Sums of squares for the XZ chain in a field

Each site n ∈ ℤ has a spin ½, with Pauli matrices Xₙ, Yₙ, Zₙ, and

H = Σₙ [−XₙXₙ₊₁ + 2 ZₙZₙ₊₁ − 2 Zₙ].

Bound the ground-state energy per site, e, by writing H as a constant plus squares.

Bounds are rounded outwards (lower ones down, upper ones up), but values after ≈ are rounded to the nearest. Gaps come from the printed numbers.

Term by term, e ≥ −5. Anticommuting terms do better: (−X₁X₂ + 2Z₂Z₃)² = 5, which leaves −2Z₁, so e ≥ −2 − √5 ≥ −4.237.

A square A†A has a nonnegative mean, and a Pauli string's lies in [−1, 1]. Write ≃ for equality once summed over translates.
A = 10 − 3Z₁ − 5Z₂ + 6Z₁Z₂ − 9X₂X₃ + 5iZ₁Y₂X₃ has A†A = 276 − 120Z₁ − 136Z₂ + 240Z₁Z₂ − 120X₂X₃ + 4Z₁X₂X₃ ≃ 276 − 256Z₁ − 120X₁X₂ + 240Z₁Z₂ + 4Z₁X₂X₃.
The summand of H is then ≃ (1/128) A†A − 69/32 − (1/16) X₁X₂ + (1/8) Z₁Z₂ − (1/32) Z₁X₂X₃, so e ≥ −69/32 − 1/16 − 1/8 − 1/32 = −19/8 ≈ −2.3750.

A better choice:
B = 4Z₂ + 3Z₃ − 2iX₁Y₂ − X₃X₄ has B†B = 30 − 16X₁X₂ + 24Z₂Z₃ − 8Z₂X₃X₄ ≃ 30 − 16X₁X₂ + 24Z₁Z₂ − 8Z₁X₂X₃.
C = 7 − 3Z₁ − 3Z₂ + 6Z₁Z₂ − 3X₂X₃ has C†C = 112 − 78Z₁ − 78Z₂ + 102Z₁Z₂ − 42X₂X₃ + 18Z₁X₂X₃ ≃ 112 − 156Z₁ − 42X₁X₂ + 102Z₁Z₂ + 18Z₁X₂X₃.
The summand of H is then ≃ (3/104) B†B + (1/78) C†C − 359/156, so e ≥ −359/156 ≈ −2.3013.

Matrix-product states of bond dimension χ give e ≤ −2.126 (χ = 2) and −2.128 (χ = 4 to 32). From its unrounded means, the best has ⟨B†B⟩ = 3.4 and ⟨C†C⟩ = 5.82. With their weights these contribute 0.098 + 0.075 = 0.173, which up to rounding is its excess over −359/156. The best product state found has −2.000, which puts the correlation energy at about 0.128. Gaps to −2.128 below are fractions of that.

A semidefinite program finds the best squares built from all strings, of limited length, in a window of sites, with leftover terms of H bounded by their size:

most factors | most sites spanned | window | strings | e ≥ | gap | time
1 | 1 | 4 | 13 | −3.212 | 847% | 0.01 s
1 | 1 | 12 | 37 | −3.209 | 845% | 0.02 s
2 | 2 | 4 | 40 | −2.240 | 88% | 0.02 s
2 | 2 | 10 | 112 | −2.184 | 44% | 0.1 s
2 | 3 | 6 | 100 | −2.177 | 38% | 0.08 s
3 | 3 | 4 | 112 | −2.240 | 88% | 0.05 s
3 | 3 | 6 | 208 | −2.158 | 23% | 0.4 s
2 | 3 | 10 | 184 | −2.162 | 27% | 0.4 s
3 | 3 | 8 | 304 | −2.142 | 11% | 3 s
3 | 4 | 6 | 397 | −2.158 | 23% | 2 s

So −2.142 ≤ e ≤ −2.128. The lower bound comes from the row (3, 3, 8), by a separate certificate that is not printed.

uncertified mean | best row's optimum | trial state
XₙXₙ₊₁ | 0.326 | 0.266
ZₙZₙ₊₁ | −0.893 | −0.929
Zₙ | 0.014 | 0.002
ZₙXₙ₊₁Xₙ₊₂ | 0.030 | 0.007